A strict-correlation bound on the ground state of three electrons hopping on 5 sites of a simple cubic lattice

A finite lattice model has three spin-polarized electrons, at most one per site. The sites are A (0,0,0), B (1,0,0), C (0,1,0), D (1,1,0), E (0,1,1). The Coulomb pair energy 120/r is rounded to w = 120, 85, 69 at squared distances r² = 1, 2, 3. An attraction −w to each of A, C and E (−170 on the site itself) gives the rounded site energies v = A −375, B −274, C −410, D −290, E −375. With n_i counting the particles on site i, the Hamiltonian is Ĥ = T + Σ v_i n_i + W, where W is the total repulsion and T hops with amplitude −t = −30 along the bonds AB, AC, BD, CD, CE. E₀ is its lowest eigenvalue.

Bounds are rounded outwards (lower ones down, upper ones up). Gaps come from the printed numbers.

The pair energies are
    B   C   D   E
A 120 120  85  85
B      85 120  69
C         120 120
D              85

Upper bounds. Without hopping, the best configuration (list of occupied sites) is ACE, with repulsion 120 + 85 + 120 = 325 and site energy −1160, so E₀ ≤ −835. A trial vector from diagonalizing 10 states gives E₀ ≤ −863.34, with ⟨n⟩ = A 0.87, B 0.13, C 0.79, D 0.23, E 0.98. Gaps are relative to the 28.34 that hopping gains.

Lower bounds. For any potential u, Ĥ = (T + Σ (v_i + u_i) n_i) + (W − Σ u_i n_i). The first part describes free fermions, and is at least the sum of its lowest filled levels, which are rounded down here. The second is classical, and is at least its minimum over the 10 configurations.
1. Take u = 0. The filled levels sum to −444.20 − 379.70 − 352.05 = −1175.95. The classical minimum is 255, at ADE. So E₀ ≥ −920.95 (gap 203%).
2. Take u = −v, which leaves bare hopping. The filled levels sum to −64.08 − 19.87 + 0.00 = −83.95. The classical minimum is 325 − 1160 = −835, at ACE. So E₀ ≥ −918.95 (gap 196%).
3. Take the mean field of the trial occupations, Σ_{j≠i} w_ij ⟨n_j⟩, rounded and shifted: u = (16, 70, 64, 71, 0). The filled levels sum to −404.54 − 369.76 − 318.37 = −1092.67. The classical minimum is 325 − 205 = 120, at BCD. So E₀ ≥ −972.67 (gap 386%).
4. Maximize over u, which is Kohn–Sham theory with the strictly correlated functional, and round: u = (51, 0, 70, 0, 0). The filled levels sum to −399.94 − 358.52 − 310.89 = −1069.35. The classical minimum is 325 − 121 = 204, at ABC (tied with ACD, ACE, ADE and BCE). So E₀ ≥ −865.35 (gap 7.1%).

Before u is rounded, mixtures of the free ground states and of the classical minima share one density, A 0.86, B 0.14, C 0.73, D 0.30, E 0.97 (uncertified). The determinant of the filled levels is itself a trial state, with energy at most −861.9. The gap of 2.01 has two sources: the trial vector lies 0.83 above step 4's sum of levels and 1.18 above its classical minimum. Eight of the vector's likeliest configurations are
configuration | repulsion W | Σu | W − Σu above its minimum | probability
ACE | 120 + 85 + 120 = 325 | 121 | 0 | 0.6608
ADE | 85 + 85 + 85 = 255 | 51 | 0 | 0.1895
BCE | 85 + 69 + 120 = 274 | 70 | 0 | 0.1108
ACD | 120 + 85 + 120 = 325 | 121 | 0 | 0.0186
BDE | 120 + 69 + 85 = 274 | 0 | 70 | 0.0148
ABC | 120 + 120 + 85 = 325 | 121 | 0 | 0.0018
ABE | 120 + 85 + 69 = 274 | 51 | 19 | 0.0015
BCD | 85 + 120 + 120 = 325 | 70 | 51 | 0.0014

Changing the hopping, with u optimized anew and each gap relative to that hopping's gain:
t | E₀ ≥, with u = 0 | E₀ ≥, best u | E₀ ≤ | gap
2 | −905.1 | −835.159820 | −835.159715 | 0.066%
8 | −906.2 | −837.5157 | −837.4916 | 0.97%
20 | −912.2 | −849.58 | −848.98 | 4.3%
30 | −921.0 | −865.35 | −863.34 | 7.1%
80 | −1013.5 | −985.91 | −974.33 | 8.3%
200 | −1339.3 | −1308.96 | −1299.20 | 2.1%